Ground state of 16 particles with the Yukawa repulsion exp(−4r)/r in a hard-walled ball

16 identical classical particles are confined to the ball ρ ≤ 1 in 3 dimensions. Each of the 120 pairs adds v = exp(−4r)/r, with r the straight-line distance. Enclose the lowest energy E₀ over all configurations.

Bounds are rounded outwards (lower ones down, upper ones up). Gaps come from the printed bounds, and shares of the gap are rounded so that they add up.

The tangent in r² at r = 1.46 gives v ≥ 0.0088062 − 0.0031966r² (rounded outwards). All points lie in a ball of squared radius 1, so Σ_pairs r² ≤ 256, and E₀ ≥ 0.23.

The best of 600 numerical descents (point group T), with its particles grouped by ρ, and with distances and energies from the unrounded positions:
particles | ρ | nearest r | Σv within
16 | 1 | 0.83 to 0.94 | 1.2623
The total, verified and rounded up, gives E₀ ≤ 1.263.

Let K(x, x′) = Σ_m K_m(ρ, ρ′) P_m(cos γ), with Legendre polynomials of the angle γ at the centre. If each K_m is a positive semidefinite form in a few functions of ρ, then Σ_ij K, with i = j included, is a sum of squares. Subtracting it and sharing the one-body terms among the pairs gives E₀ ≥ 120 min [v − 2K(x, x′) + W(x) + W(x′)] with W = −K(x, x)/15. With functions adapted to the trial configuration above, a semidefinite program picks K at sampled positions, and the minimum is then bounded rigorously on small cells that cover all positions. Its dual, the relaxed optimum, is a pair distribution that no configuration need have. The table gives its (uncertified) particle count and mean ρ. Gaps are relative to 16a|v′(a)| = 3.04, with a = 0.828 the median nearest distance.
functions for m = 0, 1, … | relaxed optimum | lower bound | gap | seconds
2 1 1 | 16 at 1 | 0.528 | 24% | 5.9
3 2 1 1 1 | 16 at 1 | 1.121 | 4.7% | 6.1
4 3 2 2 1 1 1 | 16 at 1 | 1.220 | 1.4% | 5.2
5 3 3 2 2 1 1 1 1 | 16 at 1 | 1.220 | 1.4% | 5.0
5 4 3 3 2 2 2 1 1 1 1 0 1 | 16 at 1 | 1.229 | 1.1% | 4.9

A harmonic costs nothing on a thin shell where its own sum vanishes. On the trial's largest row, the unrounded angles give Σ_ij P_m(cos γ) = 0, 0, 0.35, 0.09, 0, 10.36, 71.11, 14.87, 2.79, 1.39, 1.23, 35.94 for m = 1 to 12. Of the best kernel's gap of 0.034 (with shares from unrounded values), 29% is the trial's Σ_ij K, led by m = 3 (22%) and m = 9 (4%). Passing from sampled positions to whole cells loses 2%, and the rest is pairs above the minimum.

In all, 1.229 ≤ E₀ ≤ 1.263, a gap of 1.1% against the tangent's 34%.